Raising a lower bound with T1 and T2 operators, a few at a time: one C–N σ bond and two unpaired electrons of triplet formamidine

Triplet formamidine (CH₄N₂, SMILES NC=N, with its heavy atoms numbered from the left). Bond lengths in Å: C–N3 1.36. We keep 4 electrons in 4 atom-centred combinations of ROHF/cc-pVDZ orbitals of the triplet, and freeze the other 20. They are 1 = sp(C→N3), 2 = sp(N3→C), 3 = p(N3), 4 = sp(C).

Let a_p and b_p remove an up and a down electron from orbital p, and E_pq = a_p†a_q + b_p†b_q. Then H = Σ h_pq E_pq + ½ Σ (pq|rs) (E_pq E_rs − δ_qr E_ps) is defined by these rounded integrals, with h_pq = h_qp and (pq|rs) = (qp|rs) = (rs|pq). Any others are set to zero. That can drop small repulsion integrals, apart from their mean field, which we add to h. With that and the rounding, this H is only a model of the active space. Energies are in millihartree.
h11 = −1909, h22 = −2284, h33 = −1890, h44 = −1506, h12 = −604, h13 = −3, h14 = −77, h23 = 3, h24 = 31, h34 = 10
(11|11) = 813, (11|22) = 559, (11|33) = 416, (11|44) = 539, (22|22) = 967, (22|33) = 678, (22|44) = 379, (33|33) = 643, (33|44) = 322, (44|44) = 529
(12|12) = 18, (13|13) = 6, (14|14) = 47, (23|23) = 68, (24|24) = 4, (34|34) = 4
(11|12) = 35, (11|13) = 6, (11|14) = −12, (11|23) = 2, (22|12) = 19, (22|13) = 2, (22|14) = −5, (22|24) = −18, (33|23) = −4, (33|24) = −12, (33|34) = 2, (44|14) = 9, (44|24) = 8, (44|34) = 5
(12|24) = −2, (13|14) = −2, (13|23) = 6, (14|23) = −3, (14|24) = −3, (23|34) = 5

E₀ is the lowest energy of this finite-basis H for 4 electrons with total spin 1. ⟨H⟩ is linear in the moments γ_pq = ⟨E_pq⟩ and Γ(pq|rs) = ⟨E_pq E_rs⟩ − δ_qr γ_ps, the spin-free one- and two-electron reduced density matrices (RDMs). As H is real, we can take the state to be real, with γ_pq = γ_qp and Γ(pq|rs) = Γ(rs|pq) = Γ(qp|sr). Minimizing ⟨H⟩ over all values of the moments that meet a chosen set of necessary conditions is a semidefinite program, and gives a lower bound (the variational 2-RDM method, or bootstrap).

Our operators are the excitations E_pq, the triplet excitations M_pq = √6 b_p†a_q, the singlet pairs S_pq = b_q a_p + b_p a_q, the triplet pairs T_pq = √6 a_q a_p, the hole pairs S† and T†, and c_p = √2 a_p and c†. The square roots only clear fractions. Averaging a state over all directions of its spin leaves γ and Γ unchanged, so we always do so, for trial states too. Then γ and Γ determine the averages of our operators' products, through ⟨a_p†a_q⟩ = γ_pq/2, ⟨a_p†b_r†b_s a_q⟩ = [2Γ(pq|rs) + Γ(ps|rq)]/6 and ⟨a_p†a_r†a_s a_q⟩ = [Γ(pq|rs) − Γ(ps|rq)]/6, and the same with a and b exchanged.

The N-representability conditions that we impose are:
- Sum rules, two for the number of electrons and one for the total spin: Σ γ_pp = 4, Σ_r Γ(pq|rr) = 3γ_pq and Σ Γ(pq|qp) = −4.
- The square O†O has ⟨O†O⟩ ≥ 0 for every real combination O of the operators in a chosen basis, so that their moment matrix ⟨A†B⟩ is positive semidefinite. It has a block for each type of operator, and the constant 1 counts as type E. Complete blocks give the P (S, T), Q (S†, T†) and G (E, M) conditions.

For a cubic operator O, the three-body terms cancel in the anticommutator {O†, O} = O†O + OO†, which we take as its square. So ⟨{O†, O}⟩ ≥ 0 is one more condition on the same moments (Erdahl). Cubic operators in the basis get blocks of their own, with entries ⟨{A†, B}⟩. The blocks Ec and Ma hold the products E_pq c_r (spin 1/2) and M_pq a_r (spin 3/2), and if complete they give the T2 condition. Sc and Ta hold S_pq c_r (spin 1/2) and T_pq a_r (spin 3/2), and give T1. Not all are independent, as S_pq c_r + S_qr c_p + S_rp c_q = 0.

This H is small enough to diagonalize, so we do that first. To make a trial state, we take the main kets of the exact lowest state, and optimize and round their amplitudes. This trial state, which we don't normalize, gives an upper bound. In its kets, pq creates the singlet pair a_p†b_q† + a_q†b_p†, pp creates a_p†b_p†, and a lone p creates a_p†.
ψ = 500|12 3 4⟩ + 494|22 3 4⟩ + 350|11 3 4⟩ + 74|11 2 3⟩ − 69|22 1 3⟩ + 39|44 2 3⟩ + 28|23 1 4⟩ + 25|44 1 3⟩ − 11|14 2 3⟩
Its energy is U ≈ −5775.136, and its correlation energy, counted from the determinant of its most occupied natural orbitals, is 12.9. The orbitals hold 0.86, 1.15, 1.00 and 0.99 electrons. By the gap we mean U minus the lower bound, and by a gain or loss a rise or fall of the lower bound. We also use E₀ to judge our progress and decide when to stop.

We start with every linear and quadratic operator in the basis. The bound is then −5776.681.

At each step we look for single operators or small groups that would rule out the current minimizer, and shortlist them, mainly by cheap estimates that use ψ. We try each candidate by solving again, and keep the one that raises the bound most per operator. Those that we show or work through are picked afterwards: the winner, and a sample that favours large gains and violations. Choices are made before rounding, and ties or very near ties are broken arbitrarily. Gains, losses and computed bounds follow from the rounded gaps, so a very small gain or loss shows as zero. Moments, matrix entries, weights and other diagnostics are each rounded from unrounded values, so they can disagree in the last digits, or show as zero when small. Numbers are computed in floating point unless they are called proved. Proved bounds are rounded outwards, and the windows between them come from the printed numbers, as do percentages. By the minimizer we mean the optimal moments, taken near their analytic centre if they aren't unique.

The dual solution is a certificate: it writes ⟨H⟩ as the bound plus nonnegative terms, such as weighted squares. A term's slack is its value in ψ, so the slacks add up to the gap and show where the bound, or ψ, falls short. In a tight certificate, an operator's square can therefore have a large weight only if the operator nearly annihilates ψ. A certificate's split into squares isn't unique, so squares that we quote in different places can come from different splits. If a square averages to −v at the minimizer, forcing it up to zero should raise the bound by about kv²/2, where k is its stiffness. A new operator often gains more than that, since it allows other squares too. One extra solve gives the stiffness of every square: 1/k = gᵀ(∇²Φ)⁻¹g, where g is the gradient of that average with respect to the independent moments, and Φ = −μ Σ log det is the interior-point solver's barrier, summed over the blocks and scalar inequalities, at the central path's point with μ = gap/200.

Step 1. The gap is 1.545. We try 22 candidates, and show 7.
add | lowest eigenvector of the enlarged matrix | eigenvalue −v | eigenvector's square in ψ | k | kv²/2 | gain
E31c2, E31c4, E32c1 | 0.8 E32c1 − 0.6 E31c2 − 0.07 E31c4 | −0.021 | 0.0031 | 4900 | 1.1 | 0.391
M11a2, M11a4, M32a3 | M11a2 + 0.09 M11a4 − 0.04 M32a3 | −0.0017 | 0.0072 | 17000 | 0.025 | 0.026
M11a2, M22a4, M32a3 | M11a2 − 0.1 M22a4 − 0.04 M32a3 | −0.0027 | 0.0066 | 17000 | 0.062 | 0.069
S12c4, S14c2 | 0.9 S14c2 + 0.4 S12c4 | −0.010 | 0.0002 | 15000 | 0.75 | 0.288
S13c2, S23c1 | 0.8 S23c1 − 0.6 S13c2 | −0.014 | 0.0089 | 5000 | 0.49 | 0.232
S14c2, S24c1 | 0.7 S14c2 − 0.7 S24c1 | −0.025 | 0.0003 | 2500 | 0.78 | 0.288
S33c4 | S33c4 | −0.00074 | 0 | 44000 | 0.012 | 0.012
We keep S12c4 and S14c2. To see why S14c2 and S12c4 go together, note that S14c2|12 3 4⟩ = −0.5 S12c4|12 3 4⟩ and S14c2|14 2 3⟩ = −S12c4|12 3 4⟩. In ψ, |12 3 4⟩ and |14 2 3⟩ have amplitudes 500 and −11, so they cancel in S14c2 + 0.48 S12c4. Its square averages to 0.0007 in ψ, against 0.54 for S14c2 alone. The new certificate has S12c4 in the square of S14c2 + 0.49 S12c4, with weight 43.

Step 2. The gap is 1.257. We try 22 candidates, and show 8.
Slack in each block or other part of the certificate, leaving out any that rounds to zero: E 0.38, M 0.49, S 0.06, S† 0.24, T† 0.09.
Terms with most slack, taking at most one from each block: the square of M22 − 0.98 M21 + 0.67 M12 − 0.39 M11 + … with weight 120 has 0.37; the square of E31 − 0.96 E32 − 0.26 E23 − 0.22 E34 + … with weight 22 has 0.23; the square of S23† + 0.72 S13† − 0.28 S34† − 0.25 S22† + … with weight 27 has 0.21.
(a) For A = S33c4,
⟨{A†, A}⟩ = 8 − 8γ33 − 4γ44 + 4Γ(33|33) + 4Γ(33|44) = −0.0009
So O = A has ⟨{O†, O}⟩ = −0.00090, against 0 in ψ.
Adding S33c4 would give the enlarged matrix the lowest eigenvalue −0.00090, whose eigenvector's square has stiffness 38000, which suggests a gain of 0.015. It gains 0.015.
(b) The minimizer has Γ(23|32) = −0.638 (−0.620 in ψ; coefficient 68 in ⟨H⟩, counting every term with this moment). For A = E32c1, B = E31c2 and C = E31c4,
⟨{A†, A}⟩ = 2γ33 + Γ(11|22) − Γ(11|33) + 2Γ(23|32) = 0.440
⟨{A†, B}⟩ = −γ33 + Γ(12|21) − Γ(13|31) − Γ(23|32) = 0.557, ⟨{B†, B}⟩ = 2γ33 + Γ(11|22) + 2Γ(13|31) − Γ(22|33) = 0.671
⟨{A†, C}⟩ = Γ(12|41) − Γ(23|34) = 0.06, ⟨{B†, C}⟩ = Γ(11|24) − Γ(24|33) = −0.06, ⟨{C†, C}⟩ = 2γ33 + Γ(11|44) + 2Γ(13|31) − Γ(33|44) = 1.09
So O = A − 0.8B − 0.1C has ⟨{O†, O}⟩ = −0.032, against 0.0045 in ψ.
Adding E31c2, E31c4 and E32c1 would give eigenvalue −0.020 and stiffness 7200, so we expect 1.4, except that a gain can't exceed the gap. They gain 0.686, though none of them helps alone.
(c) The minimizer has Γ(23|32) = −0.638 (−0.620 in ψ; coefficient 68 in ⟨H⟩). For A = S23c1, B = S13c2 and C = S14c3,
⟨{A†, A}⟩ = 4 − 2γ11 − 2γ22 − 2γ33 + Γ(11|22) + Γ(11|33) + 2Γ(22|33) + 2Γ(23|32) = 0.440
⟨{A†, B}⟩ = −2 + γ11 + γ22 + γ33 − Γ(11|33) + Γ(12|21) − Γ(13|31) − Γ(22|33) − Γ(23|32) = 0.557, ⟨{B†, B}⟩ = 4 − 2γ11 − 2γ22 − 2γ33 + Γ(11|22) + 2Γ(11|33) + 2Γ(13|31) + Γ(22|33) = 0.671
⟨{A†, C}⟩ = γ24 − Γ(11|24) − Γ(12|41) − Γ(23|34) − Γ(24|33) = −0.10, ⟨{B†, C}⟩ = γ24 − Γ(11|24) − Γ(12|41) + Γ(23|34) = −0.01, ⟨{C†, C}⟩ = 4 − 2γ11 − 2γ33 − 2γ44 + Γ(11|33) + 2Γ(11|44) + 2Γ(14|41) + Γ(33|44) = 0.97
So O = A − 0.8B + 0.1C has ⟨{O†, O}⟩ = −0.030, against 0.0038 in ψ.
Adding S13c2, S14c3 and S23c1 would give eigenvalue −0.019 and stiffness 7400, so we expect 1.3, except that a gain can't exceed the gap. They gain 0.673, and separately they gain 0.000, 0.000 and 0.000.
Gains from other candidates: E31c2 and E32c1 → 0.395; E31c2, E32c1 and E34c1 → 0.503; S13c2 and S23c1 → 0.392; S44c1 → 0.044; T12a4 → 0.019.
We keep E31c2, E31c4 and E32c1. The new certificate has E31c4 in the square of E32c1 − 0.84 E31c2 − 0.1 E31c4, with weight 29, and its cross terms with E31c4 supply 5.7 of the coefficient 10 of Γ(23|34) in ⟨H⟩.

Step 3. The gap is 0.571. We try 51 candidates, and show 7.
Slack by part: E 0.17, M 0.13, S 0.13, S† 0.06, Ec 0.08.
Terms with most slack: the square of M21 − 0.96 M12 − 0.92 M22 + 0.8 M11 + … with weight 95 has 0.14; the square of S34 − 0.37 S11 + 0.35 S22 + 0.17 S44 + … with weight 37 has 0.09; the square of E34 − 0.71 E44 − 0.39 E11 + 1.16 + … with weight 31 has 0.09.
The minimizer has Γ(14|41) = −0.4278 (−0.4247 in ψ; coefficient 47 in ⟨H⟩) and Γ(11|24) = −0.0901 (−0.0868 in ψ; coefficient 0 in ⟨H⟩). For A = S14c2, B = S12c4 and C = S44c1,
⟨{A†, A}⟩ = 4 − 2γ11 − 2γ22 − 2γ44 + Γ(11|22) + 2Γ(11|44) + 2Γ(14|41) + Γ(22|44) = 0.53518
⟨{A†, B}⟩ = −2 + γ11 + γ22 + γ44 − Γ(11|22) − Γ(11|44) − Γ(12|21) − Γ(14|41) + Γ(24|42) = −1.08438, ⟨{B†, B}⟩ = 4 − 2γ11 − 2γ22 − 2γ44 + 2Γ(11|22) + Γ(11|44) + 2Γ(12|21) + Γ(22|44) = 2.1972
⟨{A†, C}⟩ = 2γ24 + 2Γ(12|41) − 2Γ(24|44) = 0.10622, ⟨{B†, C}⟩ = 2γ24 − 2Γ(11|24) − 2Γ(12|41) − 2Γ(24|44) = −0.2126, ⟨{C†, C}⟩ = 8 − 4γ11 − 8γ44 + 4Γ(11|44) + 4Γ(44|44) = 0.0250
So O = A + 0.47B − 0.3C has ⟨{O†, O}⟩ = −0.00030, against 0.00042 in ψ.
Adding S44c1 would give eigenvalue −0.00028 and stiffness 46000, so we expect 0.002. It gains 0.005.
Other candidates:
add | eigenvector | −v | in ψ | k | kv²/2 | gain
E31c1, E32c2, E32c4 | 0.6 E32c1 − 0.5 E32c2 + 0.5 E31c1 − 0.4 E31c2 + … | −0.0081 | 0.00023 | 4600 | 0.15 | 0.108
E32c4 | 0.8 E32c1 − 0.6 E31c2 − 0.07 E31c4 − 0.04 E32c4 | −0.0014 | 0.00030 | 210000 | 0.21 | 0.067
E34c1 | 0.9 E34c1 − 0.3 E31c2 + 0.3 E32c1 + … | −0.0031 | 0.0031 | 8800 | 0.042 | 0.067
E34c4 | 0.7 E32c1 − 0.6 E31c2 − 0.3 E34c4 − 0.09 E31c4 | −0.0012 | 0.00031 | 390000 | 0.28 | 0.063
S23c4, S44c3 | 0.9 S14c2 + 0.4 S12c4 − 0.3 S44c3 − 0.07 S23c4 | −0.0011 | 0.00091 | 8800 | 0.005 | 0.014
S33c2 | 0.8 S33c2 + 0.5 S14c2 + 0.3 S12c4 | −0.00082 | 0.000013 | 18000 | 0.006 | 0.008
We keep E32c4, which takes two electrons from sp(N3→C) and sp(C) and puts one into p(N3).

Step 4. The gap is 0.504. We try 51 candidates, and show 7.
(a) The minimizer has Γ(23|32) = −0.626 (−0.620 in ψ; coefficient 68 in ⟨H⟩) and Γ(23|34) = 0.0649 (0.0660 in ψ; coefficient 10 in ⟨H⟩). For A = E34c1, B = E31c2 and C = E32c1,
⟨{A†, A}⟩ = 2γ33 − Γ(11|33) + Γ(11|44) + 2Γ(34|43) = 0.0049
⟨{A†, B}⟩ = Γ(12|41) − Γ(23|34) = 0.0585, ⟨{B†, B}⟩ = 2γ33 + Γ(11|22) + 2Γ(13|31) − Γ(22|33) = 0.659
⟨{A†, C}⟩ = Γ(11|24) + 2Γ(23|34) = 0.0417, ⟨{B†, C}⟩ = −γ33 + Γ(12|21) − Γ(13|31) − Γ(23|32) = 0.545, ⟨{C†, C}⟩ = 2γ33 + Γ(11|22) − Γ(11|33) + 2Γ(23|32) = 0.463
So O = A − 0.4B + 0.4C has ⟨{O†, O}⟩ = −0.0034, against 0.0044 in ψ.
Adding E34c1 would give eigenvalue −0.0031 and stiffness 9200, so we expect 0.044. It gains 0.071.
(b) The minimizer has Γ(13|32) = −0.4788 (−0.4767 in ψ; coefficient 12 in ⟨H⟩) and Γ(23|32) = −0.626 (−0.620 in ψ; coefficient 68 in ⟨H⟩). For A = E31c1, B = E32c2, C = E32c1 and D = E32c4,
⟨{A†, A}⟩ = γ33 + Γ(11|11) − Γ(11|33) = 0.4428
⟨{A†, B}⟩ = Γ(12|12) = 0.4099, ⟨{B†, B}⟩ = γ33 + Γ(22|22) − Γ(22|33) = 0.4414
⟨{A†, C}⟩ = Γ(11|12) + Γ(13|32) = −0.0740, ⟨{B†, C}⟩ = Γ(12|22) − Γ(12|33) − Γ(13|32) = 0.0796, ⟨{C†, C}⟩ = 2γ33 + Γ(11|22) − Γ(11|33) + 2Γ(23|32) = 0.463
⟨{A†, D}⟩ = Γ(12|14) = 0.0621, ⟨{B†, D}⟩ = Γ(22|24) − Γ(23|34) − Γ(24|33) = −0.0483, ⟨{C†, D}⟩ = Γ(14|22) − Γ(14|33) = 0.030, ⟨{D†, D}⟩ = 2γ33 + Γ(22|44) + 2Γ(23|32) − Γ(33|44) = 0.89
So O = A − B + 0.34C − 0.13D has ⟨{O†, O}⟩ = −0.0028, against 0.0031 in ψ.
Adding E31c1 and E32c2 would give eigenvalue −0.0077 and stiffness 3700, so we expect 0.11. They gain 0.041, and separately they gain 0.004 and 0.004.
Gains from other candidates: S11c2 and S22c4 → 0.050; S22c4, S44c1 and S44c2 → 0.052; S33c2 → 0.008; S44c1 → 0.006; S44c3 → 0.009.
We keep E34c1, which takes two electrons from sp(C→N3) and sp(C) and puts one into p(N3).

Step 5. The gap is 0.433. We try 50 candidates, and show 8.
The minimizer has Γ(14|42) = −0.4812 (−0.4834 in ψ; coefficient −6 in ⟨H⟩). For A = S11c4, B = S22c4 and C = S14c2,
⟨{A†, A}⟩ = 8 − 8γ11 − 4γ44 + 4Γ(11|11) + 4Γ(11|44) = 1.737
⟨{A†, B}⟩ = 4Γ(12|12) = 1.6392, ⟨{B†, B}⟩ = 8 − 8γ22 − 4γ44 + 4Γ(22|22) + 4Γ(22|44) = 1.740
⟨{A†, C}⟩ = 2γ12 − 2Γ(11|12) + 2Γ(14|42) = 0.168, ⟨{B†, C}⟩ = 2γ12 − 2Γ(12|22) − 2Γ(12|44) − 2Γ(14|42) = −0.170, ⟨{C†, C}⟩ = 4 − 2γ11 − 2γ22 − 2γ44 + Γ(11|22) + 2Γ(11|44) + 2Γ(14|41) + Γ(22|44) = 0.539
So O = A − B − 0.6C has ⟨{O†, O}⟩ = −0.013, against less than 0.0001 in ψ.
Adding S11c4 and S22c4 would give eigenvalue −0.0070 and stiffness 1100, so we expect 0.027. They gain 0.019, and separately they gain 0.001 and 0.001.
Other candidates:
add | eigenvector | −v | in ψ | k | kv²/2 | gain
E31c1 | E34c1 − 0.2 E31c2 + 0.1 E32c1 + 0.06 E31c1 + … | −0.0015 | 0.0020 | 140000 | 0.16 | 0.059
E31c1, E32c2 | 0.6 E32c1 + 0.5 E31c1 − 0.5 E32c2 − 0.4 E31c2 + … | −0.0070 | 0.00034 | 3700 | 0.091 | 0.084
E32c2 | E34c1 − 0.2 E32c1 + 0.08 E31c2 + 0.06 E32c2 + … | −0.0013 | 0.0015 | 200000 | 0.17 | 0.051
S33c2 | 0.8 S14c2 + 0.5 S33c2 + 0.4 S12c4 | −0.00031 | 0.000006 | 19000 | 0.001 | 0.002
S34c1 | 0.9 S14c2 + 0.4 S12c4 − 0.2 S34c1 | −0.00024 | 0.00032 | 27000 | 0.001 | 0.002
S44c1 | 0.9 S14c2 + 0.4 S12c4 − 0.3 S44c1 | −0.00047 | 0.00036 | 35000 | 0.004 | 0.010
S44c3 | 0.9 S14c2 + 0.4 S12c4 − 0.06 S44c3 | −0.00025 | 0.00025 | 140000 | 0.004 | 0.010
We keep E31c1, which takes two electrons from sp(C→N3) and puts one into p(N3).

Step 6. The gap is 0.374. We try 50 candidates, and show 7.
Terms with most slack: the square of M21 − 0.97 M12 − 0.92 M22 + 0.81 M11 + … with weight 84 has 0.11; the square of E34c1 − 0.35 E31c2 + 0.33 E32c1 + 0.06 E31c1 + … with weight 38 has 0.09; the square of E44 + 0.55 E11 + 0.24 E21 − 1.49 + … with weight 110 has 0.05.
add | eigenvector | −v | in ψ | k | kv²/2 | gain
E32c2 | 0.6 E32c1 + 0.5 E31c1 − 0.5 E32c2 − 0.4 E31c2 + … | −0.0061 | 0.00021 | 2400 | 0.045 | 0.025
S11c4, S22c4 | 0.7 S14c2 − 0.5 S11c4 + 0.5 S22c4 + 0.2 S12c4 | −0.0070 | 0.00001 | 1100 | 0.027 | 0.018
S33c2 | 0.8 S14c2 + 0.5 S33c2 + 0.4 S12c4 | −0.00025 | 0.000006 | 22000 | 0.001 | 0.001
S34c1 | 0.9 S14c2 + 0.4 S12c4 − 0.2 S34c1 | −0.00043 | 0.00047 | 13000 | 0.001 | 0.003
S34c2 | 0.9 S14c2 + 0.4 S12c4 + 0.1 S34c2 | −0.00019 | 0.00021 | 110000 | 0.002 | 0.005
S44c1 | 0.9 S14c2 + 0.4 S12c4 − 0.3 S44c1 | −0.00046 | 0.00039 | 33000 | 0.003 | 0.009
S44c3 | 0.9 S14c2 + 0.4 S12c4 − 0.07 S44c3 | −0.00031 | 0.00032 | 120000 | 0.006 | 0.013
We keep E32c2, which takes two electrons from sp(N3→C) and puts one into p(N3). The new certificate has E32c2 in the square of E32c1 − 0.82 E34c1 − 0.76 E31c2 − 0.09 E32c2 + …, with weight 23, and its cross terms with E32c2 supply 7.2 of the coefficient 12 of Γ(13|32) in ⟨H⟩.

Step 7. The gap is 0.349. We try 51 candidates, and show 9.
add | eigenvector | −v | in ψ | k | kv²/2 | gain
E32c3 | 0.8 E32c1 − 0.6 E31c2 + 0.08 E31c1 − 0.005 E32c3 + … | −0.000053 | 0.00025 | 1200000 | 0.002 | 0.003
E34c2 | 0.8 E34c1 − 0.6 E34c2 − 0.2 E32c1 + 0.08 E31c2 + … | −0.0015 | 0.0018 | 8000 | 0.009 | 0.014
E34c4 | 0.8 E34c1 + 0.6 E34c4 − 0.09 E32c1 + 0.07 E31c4 + … | −0.0015 | 0.0012 | 13000 | 0.015 | 0.019
S11c4, S22c4 | 0.7 S14c2 − 0.5 S11c4 + 0.5 S22c4 + 0.2 S12c4 | −0.0079 | 0.00001 | 1800 | 0.056 | 0.038
S23c4, S44c3 | 0.8 S14c2 − 0.4 S44c3 + 0.4 S12c4 − 0.1 S23c4 | −0.0030 | 0.0021 | 4300 | 0.019 | 0.030
S33c1, S33c2, S33c4 | 0.6 S33c2 − 0.6 S33c4 + 0.5 S33c1 + … | −0.0058 | <0.00001 | 1700 | 0.029 | 0.028
S33c2 | 0.8 S14c2 + 0.4 S12c4 + 0.4 S33c2 | −0.00014 | 0.000007 | 33000 | <0.001 | 0.001
S34c1 | 0.9 S14c2 + 0.4 S12c4 − 0.2 S34c1 | −0.00050 | 0.00056 | 18000 | 0.002 | 0.006
S44c3 | 0.9 S14c2 + 0.4 S12c4 − 0.09 S44c3 | −0.00053 | 0.00052 | 67000 | 0.009 | 0.021
We keep S44c3, which takes three electrons from p(N3) and sp(C). The new certificate has S44c3 in the square of S14c2 + 0.5 S12c4 − 0.025 S44c3, with weight 97, and its cross terms with S44c3 supply −4.9 of the coefficient −6 of Γ(14|23) in ⟨H⟩.

Step 8. The gap is 0.328. We try 51 candidates, and show 8.
Slack by part: E 0.048, M 0.114, S 0.024, S† 0.045, Ec 0.093, Sc 0.004.
add | eigenvector | −v | in ψ | k | kv²/2 | gain
E11c4, E22c4, E33c4 | 0.6 E32c1 − 0.6 E34c1 − 0.5 E31c2 − 0.3 E33c4 + … | −0.0011 | 0.0010 | 7900 | 0.005 | 0.013
E34c2 | 0.8 E34c1 − 0.5 E34c2 − 0.2 E32c1 + 0.1 E31c2 + … | −0.0013 | 0.0017 | 8100 | 0.007 | 0.011
E34c4 | 0.8 E34c1 + 0.6 E34c4 − 0.08 E32c1 + 0.07 E31c4 + … | −0.0018 | 0.0012 | 11000 | 0.018 | 0.020
S11c2, S22c4 | 0.8 S11c2 + 0.5 S14c2 + 0.2 S12c4 + 0.1 S22c4 + … | −0.0020 | 0.00007 | 14000 | 0.028 | 0.035
S11c4, S22c4 | 0.7 S14c2 − 0.5 S11c4 + 0.5 S22c4 + 0.2 S12c4 + … | −0.0090 | 0.00002 | 1800 | 0.073 | 0.038
S22c4, S44c2 | 0.8 S14c2 + 0.5 S44c2 + 0.3 S12c4 + 0.08 S22c4 + … | −0.0019 | 0.00004 | 7200 | 0.013 | 0.017
S23c4 | 0.9 S14c2 + 0.4 S12c4 − 0.2 S44c3 − 0.05 S23c4 | −0.00044 | 0.00049 | 35000 | 0.003 | 0.009
S34c2 | 0.9 S14c2 + 0.4 S12c4 + 0.2 S34c2 + … | −0.00027 | 0.00034 | 73000 | 0.003 | 0.007
We keep E34c4, which takes two electrons from sp(C) and puts one into p(N3).

Step 9. The gap is 0.308. We try 49 candidates, and show 7.
(a) For A = S11c4, B = S22c4 and C = S14c2,
⟨{A†, A}⟩ = 8 − 8γ11 − 4γ44 + 4Γ(11|11) + 4Γ(11|44) = 1.739
⟨{A†, B}⟩ = 4Γ(12|12) = 1.6410, ⟨{B†, B}⟩ = 8 − 8γ22 − 4γ44 + 4Γ(22|22) + 4Γ(22|44) = 1.741
⟨{A†, C}⟩ = 2γ12 − 2Γ(11|12) + 2Γ(14|42) = 0.167, ⟨{B†, C}⟩ = 2γ12 − 2Γ(12|22) − 2Γ(12|44) − 2Γ(14|42) = −0.169, ⟨{C†, C}⟩ = 4 − 2γ11 − 2γ22 − 2γ44 + Γ(11|22) + 2Γ(11|44) + 2Γ(14|41) + Γ(22|44) = 0.539
So O = A − B − 0.6C has ⟨{O†, O}⟩ = −0.011, against less than 0.0001 in ψ.
Adding S11c4 and S22c4 would give eigenvalue −0.0062 and stiffness 1300, so we expect 0.025. They gain 0.021, and separately they gain 0.001 and 0.001.
(b) The minimizer has Γ(12|14) = 0.0618 (0.0596 in ψ; coefficient 0 in ⟨H⟩). For A = E34c1, B = E34c2, C = E31c1 and D = E32c2,
⟨{A†, A}⟩ = 2γ33 − Γ(11|33) + Γ(11|44) + 2Γ(34|43) = 0.0086
⟨{A†, B}⟩ = −Γ(12|33) + Γ(12|44) = −0.0020, ⟨{B†, B}⟩ = 2γ33 − Γ(22|33) + Γ(22|44) + 2Γ(34|43) = 0.0121
⟨{A†, C}⟩ = Γ(11|14) + Γ(13|34) = −0.0317, ⟨{B†, C}⟩ = Γ(12|14) = 0.0618, ⟨{C†, C}⟩ = γ33 + Γ(11|11) − Γ(11|33) = 0.4433
⟨{A†, D}⟩ = Γ(12|42) = −0.0138, ⟨{B†, D}⟩ = Γ(22|24) + Γ(23|34) = 0.0502, ⟨{C†, D}⟩ = Γ(12|12) = 0.4103, ⟨{D†, D}⟩ = γ33 + Γ(22|22) − Γ(22|33) = 0.442
So O = A − B + 0.5C − 0.3D has ⟨{O†, O}⟩ = −0.0029, against 0.0058 in ψ.
Adding E34c2 would give eigenvalue −0.0024 and stiffness 9500, so we expect 0.027. It gains 0.027.
Gains from other candidates: S13c2 and S23c1 → 0.006; S23c4 → 0.008; S24c3 → 0.006; S33c1 → 0.001; S34c1 → 0.001.
We keep E34c2, which takes two electrons from sp(N3→C) and sp(C) and puts one into p(N3). Note that E34c2|44 2 3⟩ = E32c2|22 3 4⟩. These kets have amplitudes 39 and 494 in ψ, so they cancel in E34c2 − 0.079 E32c2. Its square averages to 0.0069 in ψ, against 0.012 for E34c2 alone. The new certificate has E34c2 in the square of E34c2 − 0.91 E34c1 + 0.8 E34c4 − 0.23 E32c2 − 0.18 E32c4 + …, with weight 8.2, and its cross terms with E34c2 supply 3.0 of the coefficient 4 of Γ(34|43) in ⟨H⟩.

In tables, O combines the new operators, and perhaps some already in the basis, so that its square has a negative average at the minimizer.

Steps 10 to 18, showing only what we keep:
step | gap | add | O | ⟨{O†, O}⟩ | in ψ | gain
10 | 0.281 | S11c4, S22c4 | S11c4 − S22c4 − 0.6 S14c2 | −0.011 | <0.0001 | 0.020
11 | 0.261 | S11c2 | S11c2 + 0.2 S22c4 − 0.06 S11c4 | −0.0013 | 0.00008 | 0.032
12 | 0.229 | S22c1 | S11c2 − 0.9 S22c1 + 0.5 S22c4 − 0.32 S11c4 | −0.0020 | 0.00001 | 0.026
13 | 0.203 | S44c2 | S11c2 + 0.4 S44c2 + 0.19 S22c4 | −0.00081 | 0.00011 | 0.021
14 | 0.182 | S23c4 | S14c2 + 0.5 S12c4 − 0.2 S44c3 − 0.05 S23c4 | −0.00045 | 0.00050 | 0.015
15 | 0.167 | S33c2 | S11c2 + 0.8 S33c2 + 0.5 S22c1 + 0.1 S11c4 | −0.0011 | 0.00012 | 0.010
16 | 0.157 | S13c2, S14c3, S23c1 | S23c1 + 0.9 S11c4 − 0.9 S22c4 − 0.8 S13c2 + 0.27 S12c4 + 0.1 S14c3 | −0.017 | 0.0038 | 0.026
17 | 0.131 | S13c4 | S33c2 − 0.65 S14c3 − 0.6 S13c4 − 0.05 S13c2 | −0.0021 | 0.0019 | 0.004
18 | 0.127 | S11c3, S33c1, S34c2 | S34c2 + 0.6 S33c1 − 0.6 S44c3 − 0.2 S23c4 + 0.07 S13c4 + 0.06 S11c3 | −0.0015 | 0.0016 | 0.031

With 26 operators added, the bound is −5775.232 and the gap is 0.096. We stop here, because little is left to gain in this way.

To judge what completing one block would gain, we can add up kv²/2 over the negative eigenvectors that it would have at the last minimizer:
block | lowest eigenvalue | Σ kv²/2 | gain
Ec | −0.00068 | 0.14 | 0.070
Ma | 0.0016 | 0 | 0.000
Sc | −0.00030 | 0.003 | 0.005
Ta | 0.0017 | 0 | 0.000
Completing every cubic block would leave a gap of 0.026.

To see which of the first 17 choices still matter, we take each out of the final basis in turn:
operators | gain when added | loss if removed now
S12c4, S14c2 | 0.288 | 0.666
E31c2, E31c4, E32c1 | 0.686 | 0.040
E32c4 | 0.067 | 0.000
E34c1 | 0.071 | 0.000
E31c1 | 0.059 | 0.029
E32c2 | 0.025 | 0.040
S44c3 | 0.021 | 0.021
E34c4 | 0.020 | 0.000
E34c2 | 0.027 | 0.000
S11c4, S22c4 | 0.020 | 0.088
S11c2 | 0.032 | 0.048
S22c1 | 0.026 | 0.039
S44c2 | 0.021 | 0.012
S23c4 | 0.015 | 0.019
S33c2 | 0.010 | 0.013
S13c2, S14c3, S23c1 | 0.026 | 0.028
S13c4 | 0.004 | 0.010

The sum-of-squares certificate for the conditions that we chose, rounded to rational numbers and verified in exact arithmetic, proves E₀ ≥ −5775.232. These are some of its main squares:
weight | operator | slack
126 | M21 + 0.78 M11 − 0.75 M12 − 0.73 M22 + … | 0.032
89 | S14c2 + 0.51 S12c4 − 0.18 S22c1 − 0.07 S11c2 + … | 0.001
75 | S11c2 − 0.18 S22c1 + 0.12 S44c2 + 0.12 S22c4 + … | 0.002
53 | S11c4 − 0.98 S22c4 + 0.29 S12c4 + 0.16 S44c2 + … | 0.003
23 | S23c1 − 0.89 S13c2 − 0.61 S13c4 − 0.54 S14c3 + … | 0.037
3.3 | E32c2 − 0.99 E31c1 − 0.94 E32c1 + 0.55 E34c4 + … | 0.003
Note that S11c2|11 2 3⟩ = −S22c4|22 3 4⟩. These kets have amplitudes 74 and 494 in ψ, so they cancel in S11c2 + 0.15 S22c4. Its square averages to 0.00087 in ψ, against 0.033 for S11c2 alone.
Note that S11c4|11 3 4⟩ = S22c4|22 3 4⟩. These kets have amplitudes 350 and 494 in ψ, so they cancel in S11c4 − 0.71 S22c4. Its square averages to 0.29 in ψ, against 1.7 for S11c4 alone.
Note that S23c1|12 3 4⟩ = S13c2|12 3 4⟩ and S23c1|23 1 4⟩ = −2 S13c2|12 3 4⟩. In ψ, |12 3 4⟩ and |23 1 4⟩ have amplitudes 500 and 28, so they cancel in S23c1 − 0.89 S13c2. Its square averages to 0.014 in ψ, against 0.47 for S23c1 alone.

With the trial state, we have proved −5775.232 ≤ E₀ ≤ −5775.135, a window of 0.097, or 0.75% of ψ's correlation energy. Our earlier diagonalization gave E₀ ≈ −5775.159, so the lower bound is off by 0.073 and the upper by 0.024.